Three charged spinless bosons on a sphere around a monopole

Three charged spinless bosons move on a continuous sphere of radius R = 1 bohr, pierced evenly by one flux quantum (all Landau levels, no Zeeman term). In units of R and ħ²/mR², and with kinetic momenta π, H = Σ½πᵢ² + ΣV over three pairs, with V = 1/r along the chord r. E is the lowest level with L = 5/2.

Bounds are rounded outwards (lower ones down, upper ones up). Gaps come from the printed numbers.

Shells l = 1/2, 3/2, 5/2, 7/2, … have energies 0.25, 1.75, 4.25, 7.75, … This symmetry first occurs in the configuration (1/2)²(3/2), and has 1, 1, 1, 1, 2, 2, 1, … multiplets at kinetic energies 2.25, 3.75, 4.75, 5.25, 6.25, 7.75, 8.25, … So r ≤ 2 gives E ≥ 2.25 + 3 × 0.5 = 3.75.

In Legendre polynomials 1/r = ΣPₖ and r = 4/3 − (4/5)P₁ − (4/21)P₂ − … By exchange symmetry and angular momentum J, that state and the first of some other symmetries have these numbers of pairs.
pair | J | ⟨1/r⟩ = ⟨P₀⟩ + ⟨P₁⟩ + … | ⟨r⟩ | L = 5/2 | L = 1/2 | L = 3/2
(1/2)², symmetric | 1 | 1 + 1/9 = 10/9 | 56/45 | 1 | 1 | 3
(1/2)(3/2), symmetric | 1 | 1 − 2/9 + 1/5 = 44/45 | 464/315 | 0 | 2 | 0
(1/2)(3/2), symmetric | 2 | 1 + 2/5 + 1/25 = 36/25 | 176/175 | 2 | 0 | 0
For L = 5/2, first order is 2.25 + 1 × (1.1111 + 2.8800), so E ≤ 6.242. Bazley's V ≥ Π(ΠV⁻¹Π)⁻¹Π, with Π projecting on this configuration, puts 1/⟨r⟩ for ⟨1/r⟩, giving 2.25 + 1 × (0.8036 + 1.9886) ≈ 5.042, but the untouched levels start at 3.75, so only that much is proved.

Projecting V + c on all products under a kinetic cut leaves the others above cut − 3c. For example 1/(V + 13.8) ≈ 0.0679 − 0.00387P₁ − 0.00337P₂ − 0.00299P₃ − … Against Rayleigh–Ritz there, relative to the Coulomb shift 3.32:
cut | multiplets | c | lower | upper | gap | time
4.75 | 2 | 0 | 4.750 | 5.899 | 35% | 10 ms
7.75 | 6 | 0.7 | 5.352 | 5.686 | 10% | 20 ms
12.25 | 16 | 2.2 | 5.434 | 5.619 | 5.6% | 70 ms
19.75 | 36 | 4.7 | 5.485 | 5.588 | 3.1% | 0.12 s
30.25 | 77 | 8.2 | 5.508 | 5.577 | 2.1% | 0.51 s
47.25 | 155 | 13.8 | 5.525 | 5.569 | 1.3% | 3.5 s
At the last cut c = 0 would give 5.477. Altogether 5.525 ≤ E ≤ 5.569. In the trial state's main configurations, the projected (and trial) state has weight 0.838 (0.827) in (1/2)²(3/2), 0.093 (0.098) in (1/2)(3/2)², 0.036 (0.039) in (1/2)²(5/2), 0.015 (0.017) in (1/2)(3/2)(5/2) and 0.008 (0.008) in (3/2)³, and its pairs average P₁ ≈ 0.053 (0.046), P₂ ≈ −0.044 (−0.048) and P₃ ≈ −0.022 (−0.024).

The same method encloses those other symmetries' lowest levels.
symmetry | first in | first order | lowest level | against E
L = 1/2 | (1/2)²(3/2) | 2.25 + 1 × (1.1111 + 1.9556) ≈ 5.317 | [5.032, 5.087] | 0.438 to 0.537 below
L = 3/2 | (1/2)³ | 0.75 + 1 × (3.3333) ≈ 4.083 | [3.510, 3.542] | 1.983 to 2.059 below